Weighted clusters for the spin-1 bilinear-biquadratic model on the trillium lattice, b = 0.2

Spins 1 sit on the infinite trillium lattice (a chiral cubic net with three triangles at each site). Its 3D cell has four sites (A1 to A4), and A2(0,0,−1) is A2 shifted by (0,0,−1) cells. Each cell's twelve bonds are equivalent, with J = 1: A1–A2, A1–A2(0,0,−1), A1–A3, A1–A3(0,1,0), A1–A4, A1–A4(1,0,0), A2–A3, A2–A3(1,0,0), A2–A4(1,0,1), A2–A4(1,−1,1), A3–A4(0,−1,0), A3–A4(0,−1,1).
H = Σ J [Sᵢ·Sⱼ + b (Sᵢ·Sⱼ)²] counts each bond once, with b = 0.2 and ħ = 1. Bound the ground-state energy per site, e.

Bounds are rounded outwards (lower ones down, upper ones up), and a tiny safety margin can shift even round values. Gaps and percentages come from the printed numbers.

Let c be the mean of ⟨S·S⟩ over the bonds and q that of ⟨(S·S)²⟩ over the bonds. Then e = 3c + 0.6 q. One bond has S·S = −2, −1, 1 at total spin 0, 1, 2, with levels −1.2, −0.8, 1.2. Term by term, e ≥ −3 × 1.2 = −3.6000.

Any state bounds e from above. These repeat a unit along the given cell vectors, perhaps with commuting or disjoint gates on top, so that interval arithmetic can evaluate them on the infinite lattice.
optimized unit | repeated by | e ≤
twelve unentangled spins | (1,0,0) (0,1,0) (0,0,3) | −0.5707
one 7-site and one 5-site cluster | (1,0,0) (0,1,0) (0,0,3) | −0.6968
one 7-site and one 5-site cluster joined by four 3-site gates | (1,0,0) (0,1,0) (0,0,3) | −0.7977

For Anderson's cluster bound, spread one cell's total couplings, 12 for c and 2.4 for q, over the matching terms in a cluster, to make an operator W. Averaged over its symmetry copies, ⟨W⟩ = 4e in the ground state, so e ≥ λ/4 for its lowest eigenvalue λ. The weights can be tuned, and other terms added with weights that cancel over equivalent places, since neither changes that average. These are six of 42 clusters tried with tuned weights, each the best trade-off of bound and simplicity in its size range, except V, picked as a weaker contrast:
I, A1 with three of its six neighbours: A1, A2(0,0,−1), A4(1,0,0), A2
II, A1 with four of its six neighbours: A1, A2(0,0,−1), A4(1,0,0), A2, A3
III, A1 with its six neighbours: A1, A2, A3, A4, A2(0,0,−1), A3(0,1,0), A4(1,0,0)
IV, A1 with its six neighbours and one further site: A1, A2(0,0,−1), A4(1,0,0), A2, A3, A3(0,1,0), A4, A2(−1,0,0)
V, a pentagon with three of its 15 neighbours: A1, A3, A2(−1,0,0), A1(−1,0,0), A4, A4(0,−1,1), A4(0,−1,0), A4(0,0,1)
VI, A1 with its six neighbours and two further sites: A1, A2(0,0,−1), A4(1,0,0), A2, A3, A3(0,1,0), A4, A2(−1,0,−1), A3(0,0,−1)

The table has certified lower bounds on e, with the number of free weights in brackets. The gap is from a row's best bound to the best trial state's energy, relative to 1.5977, that state's depth below the infinite-temperature energy 0.8.
cluster | sites | bonds | equal weights | tuned weights | added pair terms | added four-site terms | gap | seconds
I | 4 | 4 | −2.0849 | −1.7002 (6) | none free | none free | 56% | <0.1
II | 5 | 6 | −1.7484 | −1.4466 (4) | none free | none free | 41% | <0.1
III | 7 | 9 | −1.5562 | −1.1850 (2) | none free | none free | 24% | 0.1
IV | 8 | 10 | −1.6229 | −1.1842 (18) | −1.1751 (44) | −1.1711 (135) | 23% | 18
V | 8 | 9 | −2.0826 | −1.5026 (8) | −1.4376 (20) | −1.4183 (34) | 39% | 2
VI | 9 | 12 | −1.7401 | −1.1826 (22) | −1.1702 (60) | not run | 23% | 10
On VI, tuned weights close 59% of the gap from −1.7401 and added pair terms 1.3%. The 7 sites of III beat the 8 of V by 0.2333.

Number the sites of III from 1 to 7. Each row's terms share its weight evenly.
for | terms | equal weight | mean in a ground state of that W | tuned weight
c | 1–2, 1–3, 1–4, 1–5, 1–6, 1–7 | 8 | −0.662 | 10.5
c | 2–3, 4–6, 5–7 | 4 | −1.000 | 1.5
q | 1–2, 1–3, 1–4, 1–5, 1–6, 1–7 | 1.6 | 1.418 | 3.16
q | 2–3, 4–6, 5–7 | 0.8 | 1.000 | −0.76
Equal weights let c be −1.000 on 2–3 but −0.662 on the equivalent 1–2. Tuning gives these two terms the weights 0.50 and 1.8, and both means become −0.689 in a mixture of the tuned W's lowest states. For total Sᶻ = 0, 1, 2, 3, 4, W's lowest levels are −4.7415, −4.7415, −4.7415, −4.7397, −4.7397, and no other sector goes below the least of them. With these rounded weights, interval Cholesky factorization proves W ≥ −4.7415, so e ≥ −1.1854. The table's −1.1850 comes from a separate certificate, with the weights tuned to seven decimals.

The best lower bound is the table's entry for VI with added pair terms, whose certificate isn't printed. So −1.1702 ≤ e ≤ −0.7977, which is 0.2270 to 0.5995 below the unentangled state's −0.5707. Diagonalizing 12 sites with periods (1,1,−1) (1,0,1) (0,1,1) gives an uncertified −0.6134, which the upper bound rules out for the infinite lattice.
uncertified mean | optimum of cluster VI | best trial state | difference × coefficient in e
c | −0.6835 | −0.5653 | 0.3546
q | 1.4671 | 1.4966 | 0.0177
The last column adds up to 0.3723, which differs from cluster VI's gap of 0.3725 owing to rounding.

Retuning cluster IV, without added terms, at other values of b gives these bounds, beside its uncertified means:
b | e ≥ | c | q
−0.4 | −4.3602 | −0.62 | 2.08
−0.2 | −3.1421 | −0.66 | 1.96
0 | −2.0881 | −0.70 | 1.54
0.4 | −0.3273 | −0.66 | 1.38
0.6 | 0.4811 | −0.63 | 1.32
1 | 1.9999 | −0.51 | 1.18
Used as a trial state at another b, the original ground state has energy e + (3q)(b − 0.2), which can't be below that row's bound. Since e ≤ −0.7977, b = 1 gives q ≥ (1.9999 + 0.7977)/2.4 ≥ 1.165 and b = −0.2 gives q ≤ (−3.1421 + 0.7977)/(−1.2) ≤ 1.954.